Inner projections for two particles on a 3-sphere, with softened dipolar repulsion

Two spin-½ fermions on the surface of a 3-sphere in ℝ⁴ have H = −½(∇₁² + ∇₂²) + V, with V = 2/(1 + r³) along the chord r, for unit radius. E is the lowest level of symmetry ³D°, whose states are functions of r times (x₁y₂ − x₂y₁)(z₁ + z₂) + (x₁z₂ − x₂z₁)(y₁ + y₂).

Bounds are rounded outwards (lower ones down, upper ones up). Gaps come from the printed numbers.

Write the state as f(r) times the free state with orbital momenta 1 and 2. On f, H = 11/2 + K + V, and means ⟨…⟩ have the weight r⁴(4 − r²)^(5/2) on [0, 2]. Here Krᵏ = ¼k(k + 10) rᵏ − k(k + 3) rᵏ⁻², so Kr² = −10 + 6r² and Kr³ = −18r + (39/4)r³. Its levels are 0, 6, 14, … ⟨Krᵏ⟩ = 0 and ⟨r⟩ = μ = (8192/2079)/π ≈ 1.254254 give ⟨r²⟩ = 5/3, ⟨r³⟩ = (24/13)μ, ⟨r⁴⟩ = 10/3, ⟨r⁵⟩ = (256/65)μ, ⟨r⁶⟩ = 15/2, ⟨r⁷⟩ = (2048/221)μ, ⟨r⁸⟩ = 55/3 and ⟨r⁹⟩ = (98304/4199)μ.

Schwarz's inequality gives V ≥ |g⟩⟨g|/⟨g²/V⟩ for any g. Choosing g = (K − ε)f makes this weaker repulsion solvable: it lifts as many of K's levels above ε as the quadratic form G = ⟨fg⟩ + ⟨g²/V⟩ has negative directions. Try f = 1, with Kf = 0 and 1/V = (1 + r³)/2:
⟨(1 + r³)f²⟩ = ⟨1 + r³⟩ = 1 + (24/13)μ.
So G ≈ 1.6578ε² − ε, negative from 0 to 0.603. Hence E − 11/2 ≥ 0.603.

At ε = 0.721, one level must be lifted:
f = 1 + 0.17r² − 0.042r³
g = −2.421 + 0.756r + 0.89743r² − 0.379218r³
⟨fg⟩ ≈ ⟨−2.421 + 0.756r + 0.48586r² − 0.149016r³ + 0.1208111r⁴ − 0.10215912r⁵ + 0.015927156r⁶⟩ ≈ −0.990562
⟨g²/V⟩ ≈ ⟨2.9306205 − 1.830276r − 1.88691r² + 4.5271644r³ − 1.7142745r⁴ − 2.2272316r⁵ + 1.668447r⁶ + 0.11600149r⁷ − 0.34032161r⁸ + 0.071903146r⁹⟩ ≈ 0.990366.
G ≈ −0.000196 < 0, so E − 11/2 ≥ 0.721. Bazley's projection on 1, 2, 4, 8 and 16 of K's eigenfunctions gives 0.603, 0.709, 0.721547, 0.72157086 and 0.721571508.

Building f from the first n of 1, r², r³, …, with Rayleigh–Ritz in the same, encloses E − 11/2. Gaps are relative to V's shift of this level, about 0.722.
n | lower | upper | gap | time
2 | 0.709 | 0.723 | 1.9% | 10 ms
3 | 0.72139 | 0.72158 | 0.026% | 10 ms
4 | 0.72146 | 0.72158 | 0.017% | 10 ms
6 | 0.72157061 | 0.72157153 | 0.00013% | 20 ms
8 | 0.721571459 | 0.721571510 | 7.1×10⁻⁶% | 70 ms
So, with Bazley's lower bound, 6.221571508 ≤ E ≤ 6.221571510.